Ground-space overlaps and the gap of a 4-state chain with a matrix-product ground state

On an infinite chain with the states |0⟩, |1⟩, |2⟩, |3⟩, Ω has amplitudes ⋯A(s₁)A(s₂)⋯, where
A(0) = [[0,0], [1,2]]
A(1) = [[2,1], [1,0]]
A(2) = [[1,0], [3,0]]
A(3) = [[0,2], [0,−1]]
In H = Σhᵢ, each h projects 2 adjacent sites on the kernel of their density matrix in Ω. Bound the bulk gap Δ.

All bounds are rounded outwards (lower ones down, upper ones up). Percentages come from the printed bounds.

The entries of A(s₁)A(s₂) give the 2-site states that occur in Ω:
(1,1): |10⟩ + 5|11⟩ + 5|12⟩ + 2|21⟩ + |22⟩ + 2|30⟩ + 2|31⟩ + 6|32⟩
(1,2): 2|10⟩ + 2|11⟩ + 3|13⟩ + |21⟩ + 2|23⟩ + 4|30⟩ − 2|33⟩
(2,1): 2|00⟩ + 4|01⟩ + 7|02⟩ + 2|11⟩ + |12⟩ + 6|21⟩ + 3|22⟩ − |30⟩ − |31⟩ − 3|32⟩
(2,2): 4|00⟩ + |01⟩ + |11⟩ + 2|13⟩ + 3|21⟩ + 6|23⟩ − 2|30⟩ + |33⟩
They span 4 of 16 dimensions. Products of length 1 span all 2×2 matrices and 2 sites have exactly 4 zero-energy states. So on any longer stretch those differ only by their end indices, and Ω is the infinite chain's only one.

Lower bounds. Let εₘ be the least nonzero level of m consecutive terms with open ends. Terms more than 1 apart commute, so their products are ≥ 0, and ‖h‖ ≤ 1. Squaring the block and adding its translates, as Knabe did, then gives Δ ≥ (mεₘ − 1)/(m − 1). Gosset and Mozgunov's weights j(m + 1 − j) on the terms give (25/21)(ε₄ − 1/5) at m = 4. A semidefinite program also finds a γ for which H² − γH splits into positive m-term pieces and positive distant products, so Δ ≥ γ.
m | largest matrix | εₘ ≥ | Knabe | Gosset–Mozgunov | unknowns in the program | γ | seconds
2 | 63 | 0.4096 | none | none | 57 | 0.249 | 0.07
3 | 256 | 0.3770 | 0.0655 | 0.106 | 1771 | 0.29630 | 4
4 | 1024 | 0.3492 | 0.132 | 0.177 | – | not run | 1

The transfer map E(X) = ΣA(s)XA(s)ᵀ is [[5,2,2,5], [5,0,1,−2], [5,1,0,−2], [11,2,2,5]] on X₁₁,X₁₂,X₂₁,X₂₂. From (x + 1)(x − 13)(x² + 2x − 6) = 0 its top eigenvalue is λ = 13, with left eigenvector L = [[4,1], [1,2]] and right R = [[52,9], [9,76]]. The next in modulus is −3.65, so the correlation length is 0.787.

Inner products of n-site ground states are entries of Eⁿ:
E²: [[100,22,22,42], [8,7,6,13], [8,6,7,13], [130,34,34,72]]
E³: [[1182,306,306,622], [248,48,49,79], [248,49,48,79], [1782,438,438,874]]
E⁴: [[15812,3914,3914,7796], [2594,703,702,1441], [2594,702,703,1441], [22904,5750,5750,11528]]
They fix δ = ‖G_XY G_YZ − G_XYZ‖, where G projects on the zero-energy states of adjacent stretches X, Y, Z. Following Fannes, Nachtergaele and Werner, cover the chain by blocks XY of m terms, s = |X| = |Z| sites apart. Each is at least εₘ(1 − G), and those projectors add up to an operator with gap at least 1 − 2δ. Averaging over the s placements gives Δ ≥ (s/m)εₘ(1 − 2δ):
2+1+2 sites: δ ≤ 0.577, no bound
2+2+2 sites: δ ≤ 0.118, Δ ≥ (2/3)·0.3770·0.764 ≥ 0.192
3+2+3 sites: δ ≤ 0.116, Δ ≥ (3/4)·0.3492·0.768 ≥ 0.201
Nachtergaele's martingale method instead sorts an excitation by the leftmost site Z at which it leaves the ground space. If YZ has n sites and m terms, X is infinite and δ√n < 1, then Δ ≥ εₘ(1 − δ√n)²/m:
∞+2+1 sites: δ ≤ 0.111, δ√3 ≤ 0.193, Δ ≥ 0.4096·0.807²/2 ≥ 0.133
∞+3+1 sites: δ ≤ 0.0368, δ√4 ≤ 0.074, Δ ≥ 0.3770·0.926²/3 ≥ 0.107
∞+4+1 sites: δ ≤ 0.00962, δ√5 ≤ 0.022, Δ ≥ 0.3492·0.978²/4 ≥ 0.0835

One site has density matrix [[112,63,70,0], [63,230,165,94], [70,165,208,9], [0,94,9,152]]/702. A single mode Σₓe^(ikx)(Oₓ − ⟨O⟩)Ω is orthogonal to Ω, so Δ is at most its energy f/S, where f and S are the Fourier sums over all x of ⟨O₀†HOₓ⟩ and of the connected Cₓ = ⟨O₀†Oₓ⟩. Cₓ and S come from unrounded values. The 9 best distinct bounds from the |s⟩⟨t|, with k the best multiple of π/2 or π/3 for each O:
O | ⟨O⟩ | C₀, C₁, C₂ | f | k | S | Δ ≤
|0⟩⟨0| | 56/351 | 0.134, 224/9477, −0.00941 | 0.167 + 0.0722 cos k | 2π/3 | 0.125 | 1.05
|1⟩⟨1| | 115/351 | 0.220, 0.0380, 0.00916 | 0.331 + 0.0618 cos k | 0 | 0.315 | 1.25
|1⟩⟨3| | 47/351 | 0.199, −0.0150, 0.0124 | 0.286 − 0.00544 cos k | π | 0.262 | 1.12
|2⟩⟨0| | 35/351 | 0.150, −0.00994, −0.00581 | 0.189 − 0.0292 cos k | π/2 | 0.161 | 1.18
|2⟩⟨1| | 55/234 | 0.272, 0.0190, 0.00111 | 0.3840 + 0.05063 cos k | 0 | 0.3126 | 1.40
|2⟩⟨2| | 8/27 | 152/729, −616/9477, 0.0209 | 0.2387 − 0.04519 cos k | π | 488/1233 | 0.718
|3⟩⟨0| | 0 | 56/351, 0, 0 | 0.227 − 0.00417 cos k | 0 | 56/351 | 1.40
|3⟩⟨1| | 47/351 | 0.310, −0.0150, 0.0124 | 0.3773 + 0.01812 cos k | π | 0.3729 | 0.964
|3⟩⟨3| | 76/351 | 0.170, −0.0302, 0.00565 | 0.1531 − 0.01394 cos k | π | 0.2467 | 0.678
Optimizing a plane wave of one tensor that replaces the A's on 1, 2, 3, 4 sites (12, 48, 192, 768 parameters, 5 s) gives Δ ≤ 0.2981, 0.29692, 0.29690, 0.29690 at k = π.

So 0.29630 ≤ Δ ≤ 0.29690, a width of 0.20% of the upper bound. Overlapping blocks reach 68% of the upper bound, and the martingale method 45%.